Order of two Bloch levels at Γ in a tetragonal lattice with space group P4₂mc

A particle in the infinite continuum has H = −∇² + V, with

V = −0.3 C₁ + 0.4 C₂ − 0.2 C₃
C₁ = cos x + cos y
C₂ = cos x sin z − cos y sin z
C₃ = cos 2x cos z − cos 2y cos z

The coordinates are the phases bᵢ·r of the cell's reciprocal basis, so ∇² = ∂x² + ∂y² + 0.75∂z², with energies in units of ħ²b₁²/2m. Reciprocal vectors G = (h, j, l) have integer entries, and |G|² = h² + j² + 0.75l².

At Bloch vector k = (0, 0, 0), sector A is even under (x, y, z) → (−x, y, z) and (y, x, z + π). Sector B is odd under (−x, y, z) and (−x, −y, z). Bound their lowest levels, E_A and E_B, and Δ = E_B − E_A.

Bounds and percentage ranges are rounded outwards (lower limits down, upper ones up). Percentages and bounds on Δ come from the printed numbers.

Term by term V ≥ −(0.3×2 + 0.4×2 + 0.2×2) = −1.8, and subdividing the cell proves V ≥ v = −0.867.

Sector A has symmetrized waves of kinetic energy 0, 1, 1.75, …, of which ten are needed.

function | kinetic energy t | mean square
f₁ = 1 | 0 | 1
f₂ = cos x + cos y | 1 | 1
f₃ = cos x cos z − cos y cos z | 1.75 | 1/2
f₄ = cos x sin z − cos y sin z | 1.75 | 1/2
f₅ = cos x cos y | 2 | 1/4
f₆ = cos 2x + cos 2y | 4 | 1
f₇ = cos 2x cos z − cos 2y cos z | 4.75 | 1/2
f₈ = cos 2x sin z − cos 2y sin z | 4.75 | 1/2
f₉ = cos 2x cos y cos z − cos x cos 2y cos z | 5.75 | 1/4
f₁₀ = cos 3x cos z − cos 3y cos z | 9.75 | 1/2

C₁f₁ = f₂
C₂f₁ = f₄
C₃f₁ = f₇
Vf₁ = −0.3 f₂ + 0.4 f₄ − 0.2 f₇
C₁f₂ = f₁ + 2 f₅ + (1/2) f₆
C₂f₂ = (1/2) f₈
C₃f₂ = (1/2) f₃ + f₉ + (1/2) f₁₀
Vf₂ = −0.3 f₁ − 0.1 f₃ − 0.6 f₅ − 0.15 f₆ + 0.2 f₈ − 0.2 f₉ − 0.1 f₁₀

So f₁ has energy θ = 0, and squared couplings (after normalization) w₂ = 0.3² = 0.09, w₄ = 0.4²/2 = 0.08 and w₇ = 0.2²/2 = 0.02. Orthogonal to f₁ and f₂, H ≥ t + v ≥ 1.75 − 0.867 = 0.883. So E = −0.165 is a lower bound if the Schur complement of H − E on f₁ and f₂ is nonnegative. Each other function lowers that by at most the product of its couplings over t + v − E, which leaves [[a, b], [b, c]], with
a = 0.165 − 0.08/1.048 − 0.02/4.048 ≥ 0.0837
c = 1.165 − 0.005/1.048 − 0.09/1.298 − 0.0225/3.298 − 0.02/4.048 − 0.01/5.048 − 0.005/9.048 ≥ 1.0765
b = −0.3
As a > 0 and ac ≥ b², E_A ≥ −0.165. From above, f₁ + u f₂ has energy (−0.6 u + u²)/(1 + u²), and u = 0.28 gives E_A ≤ −0.083.

Sector B starts at t = 1, 1.75, 1.75, …, of which 16 are needed.

function | t | mean square
g₁ = sin x | 1 | 1/2
g₂ = sin x sin z | 1.75 | 1/4
g₃ = sin x cos z | 1.75 | 1/4
g₄ = sin x cos y | 2 | 1/4
g₅ = sin x cos y sin z | 2.75 | 1/8
g₆ = sin x cos y cos z | 2.75 | 1/8
g₇ = sin 2x | 4 | 1/2
g₈ = sin 2x sin z | 4.75 | 1/4
g₉ = sin 2x cos y | 5 | 1/4
g₁₀ = sin x cos 2y | 5 | 1/4
g₁₁ = sin 2x cos y sin z | 5.75 | 1/8
g₁₂ = sin x cos 2y sin z | 5.75 | 1/8
g₁₃ = sin x cos 2y cos z | 5.75 | 1/8
g₁₄ = sin 3x cos z | 9.75 | 1/4
g₁₅ = sin 3x cos y cos z | 10.75 | 1/8
g₁₆ = sin x cos 3y cos z | 10.75 | 1/8

C₁g₁ = g₄ + (1/2) g₇
C₂g₁ = −g₅ + (1/2) g₈
C₃g₁ = −(1/2) g₃ − g₁₃ + (1/2) g₁₄
Vg₁ = 0.1 g₃ − 0.3 g₄ − 0.4 g₅ − 0.15 g₇ + 0.2 g₈ + 0.2 g₁₃ − 0.1 g₁₄
C₁g₄ = (1/2) g₁ + (1/2) g₉ + (1/2) g₁₀
C₂g₄ = −(1/2) g₂ + (1/2) g₁₁ − (1/2) g₁₂
C₃g₄ = −g₆ + (1/2) g₁₅ − (1/2) g₁₆
Vg₄ = −0.15 g₁ − 0.2 g₂ + 0.2 g₆ − 0.15 g₉ − 0.15 g₁₀ + 0.2 g₁₁ − 0.2 g₁₂ − 0.1 g₁₅ + 0.1 g₁₆

Here θ = 1, and w₃ = 0.1²/2 = 0.005, w₄ = 0.3²/2 = 0.045, w₅ = 0.4²/4 = 0.04, w₇ = 0.15² = 0.0225, w₈ = 0.2²/2 = 0.02, w₁₃ = 0.2²/4 = 0.01 and w₁₄ = 0.1²/2 = 0.005. Keeping g₁ and g₄, with E = 0.806 below 1.75 − 0.867:
a = 0.194 − 0.005/0.077 − 0.04/1.077 − 0.0225/2.327 − 0.02/3.077 − 0.01/4.077 − 0.005/8.077 ≥ 0.0726
c = 0.597 − 0.02/0.077 − 0.01/1.077 − 0.0225/3.327 − 0.02/4.077 − 0.005/9.077 ≥ 0.3157
b = −0.15
As a > 0 and ac ≥ b², E_B ≥ 0.806. From above, g₁ + u g₄ has energy (1 − 0.3 u + u²)/(1 + 0.5 u²), and u = 0.29 gives E_B ≤ 0.957.

So far 0.889 ≤ Δ ≤ 1.122, which already puts A lower. Now let P project on a sector's n functions of least kinetic energy, listed above or not. Ritz's upper bound ignores the rest. Schur's lower bound keeps the couplings to them, but lowers V to −0.867 among them. Aronszajn's lowers W = V + 0.867 ≥ 0 to WP(PWP)⁻¹PW, and also bounds the second level, which Temple's inequality needs.

sector | n | Ritz (upper) | Schur | Aronszajn | Temple | (upper − best lower)/splitting | time
A | 1 | 0.00 | −0.29 | −0.24 | −0.54 | 23% | 5 ms
A | 4 | −0.1230 | −0.1316 | −0.1312 | −0.1544 | 0.79% | 5 ms
A | 10 | −0.1248 | −0.1308 | −0.1306 | −0.1473 | 0.56% | 5 ms
A | 24 | −0.129704 | −0.129779 | −0.129778 | −0.130346 | 0.0071% | 7 ms
A | 56 | −0.12977209 | −0.12977242 | −0.12977242 | −0.12977720 | 3.2×10⁻⁵% | 12 ms
B | 1 | 1.00 | 0.77 | 0.80 | no bound | 19% | 4 ms
B | 3 | 1.00 | 0.78 | 0.82 | 0.45 | 17% | 5 ms
B | 9 | 0.918 | 0.907 | 0.907 | 0.861 | 1.1% | 5 ms
B | 21 | 0.91004 | 0.90929 | 0.90930 | 0.90150 | 0.071% | 6 ms
B | 49 | 0.909379 | 0.909358 | 0.909358 | 0.909042 | 0.0020% | 12 ms

Hence 1.03913009 ≤ Δ ≤ 1.03915142, and A is lower. Among all the levels at this k (uncertified), E_A is band 1 and E_B is shared by bands 4 and 5.

First-order perturbation theory gives Δ = 1. Second order gives 0 − 0.09/1 − 0.08/1.75 − 0.02/4.75 ≈ −0.13992 for A, which is provably too low, by about 0.98% of |Δ|. For B it gives 1 − 0.005/0.75 − 0.045/1 − 0.04/1.75 − 0.0225/3 − 0.02/3.75 − 0.01/4.75 − 0.005/8.75 ≈ 0.90997, which is provably too high, by 0.056% to 0.059% of |Δ|.

Against E_A ≈ −0.129772, at n = 10 the Ritz value, −0.124814, is 0.004958 too high and the Schur bound, −0.130714, is 0.000942 too low. The omitted part of the state has mean kinetic energy 4.8 and mean potential −0.11 (uncertified), where the bound assumes −0.867. Giving every omitted function the least of their kinetic energies, 4.75, makes the Schur bound −0.130851, which multiplies its error by 1.1. Using the floor −1.8 instead makes the Schur bound −0.132478, which multiplies its error by 2.9.